Magnetization steps of spins 1/2 on a closed ladder of 7 rungs with crossed diagonals

All 14 sites have spin s = 1/2. H = Σ J Sᵢ·Sⱼ over 35 bonds:
J = 1 on the path 1–2–…–14, 1–7, 1–8, 1–9, 1–14, 2–8, 2–9, 2–10, 3–9, 3–10, 3–11, 4–10, 4–11, 4–12, 5–11, 5–12, 5–13, 6–12, 6–13, 6–14, 7–13, 7–14, 8–14
Bound the lowest energy E(S) of each total spin. With M the total Sᶻ, which M are provably the ground state's in H − hM?

Bounds on E(S) are rounded outwards (lower ones down, upper ones up), and the largest ε is rounded up. Gaps, steps and percentages come from the printed numbers.

The polarized state has E(7) = 35×0.25 = 8.75. A magnon Σ uᵢS⁻ᵢ lowers this by ε if εuᵢ = Σⱼ J sⱼ(uᵢ − uⱼ). Here Σⱼ J sⱼ is 2.5 on every site, which leads to ε(ε − 3)⁷(ε³ − 7ε² + 14ε − 7)² = 0. The largest ε is the top root of ε³ − 7ε² + 14ε − 7, just under 3.802 (2-fold). Magnons are bosons whose hard cores and SᶻSᶻ repulsion (J > 0) only raise the energy, so E(7 − k) ≥ 8.75 − 3.802k, and ε is the saturation field.

For S = 5, split H − 4M into solvable pieces and their symmetry images, whose minima add up to a lower bound. S(A) sums the spins on the sites A, and a ⊗ b → c gives the sizes of two spins and of their sum. M′ is a piece's own M:
  −S₁·S₈ is least at 1/2 ⊗ 1/2 → 1: −0.25; likewise S₂·S₉, S₃·S₁₀, S₄·S₁₁, S₅·S₁₂, S₆·S₁₃ and S₇·S₁₄
  0.5 S(1,2,8,9)² − 2M′ is least at spin 1: 0.5×2 − 2×1 = −1 [7 images]
Bonds in several pieces get their full J: 2×1 − 1 = 1 on 1–8 (and bonds equivalent by symmetry). The pieces' fields total 2×2 = 4 on every site. Subtract the squares' s(s+1) terms, 10.5. The sum is −7×0.25 − 7×1 − 10.5 = −19.25, so at M = S, E(S) ≥ −19.25 + 4S.

A moment bound minimizes ⟨H⟩ requiring only ⟨O†O⟩ ≥ 0 for spin polynomials O of a given degree (at degree 3, scalars and vectors on connected sites), and that S² acts as S(S+1) in the moments used. From degree 2 it also uses two facts about a sector's lowest state: ⟨[H, Sᵢ·Sⱼ×Sₖ]⟩ = 0, and ⟨[O, [H, O]]⟩ ≥ 0 for O = Σ c Sᵢ·Sⱼ. At S = 5 the sizes are 4 (<0.1 s), 40 (<0.1 s) and 107 (0.2 s) moments. Certified bounds on E(S), with the pieces retuned for each S:
S | multiplets | magnons ≥ | pieces ≥ | degree 1 ≥ | degree 2 ≥ | degree 3 ≥ | trial ≤
6 | 13 | 4.948 | 4.750 | −2.265 | 4.835 | 4.948 | 4.949
5 | 77 | 1.146 | 0.750 | −5.524 | 1.187 | 1.300 | 1.504
4 | 273 | −2.656 | −3.250 | −8.240 | −1.847 | −1.721 | −1.395
3 | 637 | −6.458 | −6.084 | −10.412 | −4.265 | −4.164 | −3.778
2 | 1001 | −10.260 | −8.250 | −12.041 | −6.095 | −6.017 | −5.641
1 | 1001 | −14.062 | −9.500 | −13.128 | −7.305 | −7.233 | −6.965
0 | 429 | −17.864 | −10.500 | −13.671 | −7.880 | −7.831 | −7.822

Relative to the spectrum's width, about 8.75 + 7.822 = 16.572, the worst gaps to the trial energies are 61% for magnons (at S = 0), 16% for pieces (at S = 0), 44% for degree 1 (at S = 6), 2.9% for degree 2 (at S = 3) and 2.3% for degree 3 (at S = 3).

M = S is lowest wherever its trial energy − hS is below the lower bound − hS′ of every other spin S′. That proves these steps below saturation:
  M = 0 between h = 0 and −7.233 + 7.822 = 0.589
  M = 1 between h = −6.965 + 7.831 = 0.866 and −6.017 + 6.965 = 0.948
  M = 5 between h = 1.504 + 1.721 = 3.225 and 4.948 − 1.504 = 3.444
  M = 6 between h = 4.949 − 1.3 = 3.649 and 8.75 − 4.949 = 3.801
The widest of these, at M = 0, spans 15% of the saturation field. The table leaves M = 2, 3 and 4 undecided.